Lowest energy at 3 flux quanta per cell in a square lattice with plane group p4mm

A spinless charge in the infinite plane has H = (−i∇ − A)² + V, with

V = 0.3 C₁ + 0.3 C₂ + 0.1 C₃
C₁ = cos x + cos y
C₂ = cos x cos y
C₃ = cos 2x cos y + cos x cos 2y

Lengths are in units of a/2π and energies of (2πħ/a)²/2m, for a square of side a. Reciprocal vectors G = (h, j) have integer entries, and |G|² = h² + j². The field B = curl A is uniform, and B times the cell's area is 2π × 3. Bound the bottom E₀ of the spectrum.

Bounds are rounded outwards (lower ones down, upper ones up) unless marked ≈, and the factors exp(−X/2) and √(1 − exp(−X)) below are rounded up. Percentages come from the printed numbers.

The cell's area is 4π², so B ≈ 0.47746483, and without V the Landau levels are (2n + 1)B. Term by term V ≥ −(0.3×2 + 0.3×1 + 0.1×2) = −1.1, and subdividing the cell proves V ≥ v = −0.501. Hence E₀ ≥ B + v ≥ −0.024. By the diamagnetic inequality, E₀ is also at least its value with no field, which plane waves put above −0.077. To mix the two, let K = (−i∇ − A)² ≥ B and write H = 0.8K + (0.2K + V). The bracket is at least the bottom of −0.2∇² + V, which plane waves put above −0.190. So E₀ ≥ 0.8B − 0.190 ≥ 0.191, better than either.

Let P project on the lowest Landau level. It turns a wave exp(iG·r) into exp(−X/2) times a unitary, with X = |G|²/2B. These are the waves of V and V²:

wave | G² | sum of coefficients' sizes ≤ | X | exp(−X/2) ≤
C₁ | 1 | 2 | 1.047 | 0.593
C₂ | 2 | 1 | 2.094 | 0.351
C₃ | 5 | 2 | 5.24 | 0.073
C₄ = cos 2x + cos 2y | 4 | 2 | 4.19 | 0.124
C₅ = cos 2x cos 2y | 8 | 1 | 8.38 | 0.016
C₆ = cos 3x + cos 3y | 9 | 2 | 9.425 | 0.009
C₇ = cos 3x cos y + cos x cos 3y | 10 | 2 | 10.5 | 0.006
C₈ = cos 3x cos 2y + cos 2x cos 3y | 13 | 2 | 13.6 | 0.002
C₉ = cos 4x + cos 4y | 16 | 2 | 16.8 | 0.001
C₁₀ = cos 3x cos 3y | 18 | 1 | 18.8 | 0.001
C₁₁ = cos 4x cos 2y + cos 2x cos 4y | 20 | 2 | 20.9 | 0.001

So ‖PVP‖ ≤ 0.6×0.593 + 0.3×0.351 + 0.2×0.073 = 0.4757. Each wave leaks out of the level with amplitude √(1 − exp(−X)), so the squared coupling to higher levels is at most (0.6×0.806 + 0.3×0.937 + 0.2×0.998)² ≤ 0.930. It's also at most ‖PV²P‖, and
V² = 0.1175 + 0.105 C₁ + 0.245 C₂ + 0.105 C₃ + 0.1 C₄ + 0.0825 C₅ + 0.015 C₆ + 0.035 C₇ + 0.015 C₈ + 0.0025 C₉ + 0.005 C₁₀ + 0.0025 C₁₁
makes that at most 0.1175 + 0.21×0.593 + 0.245×0.351 + 0.21×0.073 + 0.2×0.124 + 0.0825×0.016 + 0.03×0.009 + 0.07×0.006 + 0.03×0.002 + 0.005×0.001 + 0.005×0.001 + 0.005×0.001 ≤ 0.371. The two blocks of H are at least B − 0.4757 ≥ 0.0017 and 3B + v ≥ 0.9313. The 2×2 matrix with that diagonal and squared coupling 0.371 gives E₀ ≥ −0.300, which is no improvement. From above, the level's Gaussian state damps each wave by exp(−X). Centred at (1, 1)π, where C₁ ≈ −2.00, C₂ ≈ 1.00 and C₃ ≈ −2.00, it gives E₀ ≤ 0.303.

The unitaries for (1, 0) and (0, 1) commute up to exp(±2πi × 1/3), so they reduce to 3×3 clock and shift matrices, times phases exp(iθ₁) and exp(iθ₂). Now let P keep N levels. At each θ, Ritz's method gives an upper bound. Any E < (2N + 1)B + v is a lower one if no eigenvalue falls below it on subtracting [PV²P − (PVP)²]/[(2N + 1)B + v − E] (Schur). The best state's energy is stationary in θ, so a grid of half-spacing δ misses it by at most ½Σ|V(G)|(|h| + |j|)²δ² ≈ 1.80δ², an allowance that the lower bounds include.

N | (2N + 1)B + v | E₀ ≥ | E₀ ≤ | width/(B − E₀) | allowance for θ | time
1 | 0.93 | 0.229 | 0.257 | 12% | 0.00068 | 0.8 s
2 | 1.89 | 0.244 | 0.256 | 5.3% | 7.5×10⁻⁵ | 0.9 s
4 | 3.80 | 0.2484 | 0.2509 | 1.1% | 8.4×10⁻⁶ | 1.1 s
8 | 7.62 | 0.248927 | 0.249007 | 0.035% | 8.4×10⁻⁶ | 1.8 s
20 | 19.08 | 0.2489409 | 0.2489493 | 0.0037% | 8.4×10⁻⁶ | 5.3 s

So 0.2489409 ≤ E₀ ≤ 0.2489493, and the lattice lowers the energy by between 0.2285155 and 0.2285240. The lowest level's upper bound alone finds 96% of the proved 0.2285155. At other fields:

flux quanta | B | E₀ | B − E₀
0 | 0 | [−0.077, −0.076] | [0.076, 0.077]
2 | 0.3183 | [0.116, 0.117] | [0.201, 0.203]
3 | 0.47746483 | [0.2489409, 0.2489493] | [0.2285155, 0.2285240]
6 | 0.9549 | [0.675, 0.676] | [0.278, 0.280]